Free energy of a mixed-spin Heisenberg cluster of seven sites

Quantum spins a of size 1/2 and b, c, d, e, f, g of size 1 have H = ΣJ S·S′ = a·b + a·c + a·d + a·f + 2 (b·c + b·d + c·d + e·f + e·g). With ħ and Boltzmann's constant 1, bound F = −T ln Z at T = 4.

Bounds are rounded outwards (lower ones down, upper ones up), and the gaps between them come from the printed numbers.

There are 2 × 3⁶ = 1458 states. With X = S(S + 1) = 3/4 and 2, the means mₙ of Hⁿ over them are m₁ = 0, m₂ = ΣJ²XX′/3 = (4×(3/4)×2 + 5×4×2²)/3 = 86/3 and, with four triangles, abc, abd, acd and bcd, m₃ = (2/3)ΣΠ(JX) − ΣJ³XX′/6 = (2/3)(3×6 + 64) − 166/6 = 27. Exact integer traces give the next ones as 37381/18, 160855/36, 14816401/72, 277350857/432.

Adding angular momenta, a·(b + c + d + f) ≥ −5/2, 2 (b·c + b·d + c·d) ≥ −6 and 2 e·(f + g) ≥ −6, so H ≥ −29/2. Parallel spins give the ceiling 12.

Z/1458 is the mean over the spectrum of φ(x) = exp(−(1/4)x), whose derivatives alternate in sign. A Gauss, Radau or Lobatto rule replaces the spectrum by a few weighted nodes with the same first K moments. It fixes none, one or both of those two ends as nodes, and the others are the roots of an orthogonal polynomial. By Hermite's remainder it overestimates Z if it has a node at −29/2, and otherwise underestimates it.
K = 2: Radau gives (344/2867) φ(−29/2) + 0.8800 φ(172/87) ≈ 4.502 + 0.537, so F ≥ −35.609.
   Radau gives (216/259) φ(−43/18) + (43/259) φ(12) ≈ 1.5154 + 0.0083, so F ≤ −30.823.
K = 3: Lobatto gives 0.056026 φ(−29/2) + 0.8294 φ(−74/109) + 0.1146 φ(12) ≈ 2.102 + 0.983 + 0.006, so F ≥ −33.654.
   Gauss, from the roots of 258x² − 243x − 7396, gives 0.5438 φ(−4.904) + 0.4562 φ(5.846) ≈ 1.8530 + 0.1058, so F ≤ −31.828.
K = 4: Radau, from the roots of 151116x² − 623685x − 3380348, gives 0.025421 φ(−29/2) + 0.64644 φ(−3.097) + 0.32814 φ(7.224) ≈ 0.954 + 1.402 + 0.054, so F ≥ −32.658.
   Radau, from the roots of 20130x² + 80631x − 339149, gives 0.3504 φ(−6.570) + 0.5821 φ(2.564) + 0.06745 φ(12) ≈ 1.811 + 0.307 + 0.003, so F ≤ −32.146.
K = 5: Lobatto, from the roots of x² + 1.0917x − 18.826, gives 0.01285 φ(−29/2) + 0.4619 φ(−4.919) + 0.4704 φ(3.827) + 0.05485 φ(12) ≈ 0.4822 + 1.5799 + 0.1807 + 0.0027, so F ≥ −32.375.
   Gauss, from the roots of x³ − 1.4137x² − 71.112x + 13.527, gives 0.22298 φ(−7.8566) + 0.59655 φ(0.18960) + 0.1805 φ(9.081) ≈ 1.5896 + 0.5689 + 0.0186, so F ≤ −32.251.
K = 6: Radau, from the roots of x³ − 5.0124x² − 56.260x + 94.027, gives 0.0070983 φ(−29/2) + 0.32472 φ(−6.2958) + 0.53164 φ(1.5269) + 0.13654 φ(9.7814) ≈ 0.266 + 1.567 + 0.363 + 0.012, so F ≥ −32.308.
   Radau, from the roots of x³ + 5.032x² − 45.29x − 95.07, gives 0.13881 φ(−8.916) + 0.52242 φ(−1.857) + 0.29677 φ(5.741) + 0.041995 φ(12) ≈ 1.2896 + 0.8311 + 0.0706 + 0.0021, so F ≤ −32.281.

Twenty traces took 1 s. Gaps are relative to −T ln 1458 − F, which is 3.15 at the last row's midpoint.
K | F ≥ | F ≤ | gap
6 | −32.308 | −32.281 | 0.86%
7 | −32.2925 | −32.2875 | 0.16%
8 | −32.28986 | −32.28900 | 0.027%
9 | −32.28937 | −32.28923 | 0.0044%
10 | −32.289290 | −32.289271 | 0.00060%
11 | −32.2892795 | −32.2892771 | 7.6×10⁻⁵%
For the lower bound at K = 6, the bond-by-bond floor −24 gives −32.360, and the floor −12.84 from a certified diagonalization gives −32.302.

The susceptibility has χT = tr M²e^(−H/T)/Z, with M = ΣSᶻ. The same rules bound that trace, on the spectrum weighted by M², and it is divided by the opposite bound on Z. The mean of M² over all states is ΣX/3 = 17/4, that of M²H is (2/9)ΣJXX′ = 92/9, and higher powers of H give 7567/54, 31687/36, 2535067/216, 129402403/1296. With K = 12:
T | F ≥ | F ≤ | χT ≥ | χT ≤
16 | −117.432 | −117.431 | 3.650 | 3.651
8 | −59.976 | −59.975 | 3.138 | 3.139
4 | −32.290 | −32.289 | 2.373 | 2.374
2 | −19.900 | −19.899 | 1.556 | 1.558
1 | −15.11 | −15.04 | 0.93 | 1.09